Freezing one spin at a time: a lower bound for a ring of 11 sites in the Hubbard model

The 11 sites have one orbital each, and the 11 bonds are 1–2–…–11 and 1–11. The Hamiltonian is H = −t Σ hᵢⱼ + U Σ nᵢ↑nᵢ↓, where hᵢⱼ = Σσ (c†ᵢσ cⱼσ + h.c.) hops along a bond. Here t = 1 and U = 6, so energies are in units of t.

We bound E₀, the lowest energy of this finite lattice model with 10 electrons, from below using only 11×11 matrices.

Bounds are rounded outwards (lower ones down, upper ones up), unless marked “about”. Gaps and percentages come from the printed numbers.

The one-electron levels are −2, −1.6825 (twice), −0.8308 (twice), 0.2846 (twice), 1.3097 (twice) and 1.9190 (twice), so 10 free electrons close a shell below a gap of 1.1154. Minimizing the one-body part and the interaction separately gives about −14.05. From above, the best determinant found, which breaks spin symmetry with |n↑ − n↓| up to 0.89, gives −4.426 and a Lanczos vector of spin 0 over 213,444 determinants gives E₀ ≤ −6.221, a correlation energy of 1.795.

Every multiplet has a state with five electrons of each spin. Write H = H↑ + H↓, where H↑ has the up spins' one-body terms and half of the interaction. The down electrons don't move in H↑ (a Falicov–Kimball model), so its minimum is found by freezing them on five sites, raising those by 3, and filling the lowest five levels. H↓ has the same minimum. There are 462 patterns, in 26 symmetry classes, and all were bounded in interval arithmetic in <0.01 s. These are the lowest eight and the highest two. A bond is cut if just one of its ends holds a frozen electron.

frozen on | equivalent patterns | bonds cut | moving electrons there | energy ≥
{1, 3, 4, 6, 8} | 22 | 8 | 0.50 | −3.4923
{1, 2, 4, 6, 8} | 22 | 8 | 0.50 | −3.4773
{1, 3, 5, 7, 9} | 11 | 10 | 0.56 | −3.4250
{1, 2, 4, 6, 7} | 11 | 6 | 0.47 | −3.3143
{1, 2, 4, 5, 7} | 22 | 6 | 0.46 | −3.3106
{1, 2, 3, 5, 7} | 22 | 6 | 0.44 | −3.2585
{1, 3, 4, 5, 7} | 11 | 6 | 0.43 | −3.2540
{1, 3, 4, 6, 9} | 11 | 8 | 0.56 | −3.1770
{1, 2, 3, 4, 8} | 11 | 4 | 0.54 | −2.6930
{1, 2, 3, 4, 5} | 11 | 2 | 0.47 | −2.5492

With {1, 3, 4, 6, 8} frozen, the filled levels are −1.553, −0.818, −0.682, −0.329 and −0.110, and the next is 1.219. Before rounding, the filled levels add up to the table's first energy, so E₀ ≥ 2×(−3.4923) = −6.9846. That closes 90% of the distance from −14.05 to the upper bound and leaves 43% of the correlation energy. A term Σ wᵢ(nᵢ↑ − nᵢ↓) can be moved from one half to the other, but all sites are equivalent and the bound is concave in w, so that gains nothing. For other U and electron numbers N the same steps give:

U | N | a lowest pattern at w = 0 | bonds cut | E₀ ≥ | E₀ ≤ (determinant)
−4 | 10 | {1, 3, 5, 7, 9} | 10 | −27.052 | −24.782
0.5 | 10 | {1, 3, 5, 7, 9} | 10 | −12.980 | −12.916
2 | 10 | {1, 3, 5, 7, 9} | 10 | −10.437 | −9.507
4 | 10 | {1, 3, 4, 6, 8} | 8 | −8.258 | −5.990
8 | 10 | {1, 3, 4, 6, 8} | 8 | −6.161 | −3.602
16 | 10 | {1, 3, 4, 6, 8} | 8 | −4.638 | −2.617
6 | 4 | {1, 2} | 2 | −7.119 | −6.251
6 | 6 | {1, 2, 3} | 2 | −9.142 | −6.938
6 | 8 | {1, 2, 3, 4} | 2 | −8.813 | −6.081
6 | 12 | {1, 3, 4, 5, 7, 9} | 8 | −0.980 | 1.574
6 | 14 | {1, 2, 3, 4, 5, 6, 7} | 2 | 9.170 | 11.916
6 | 16 | {1, 2, 3, 4, 5, 6, 7, 8} | 2 | 20.875 | 22.974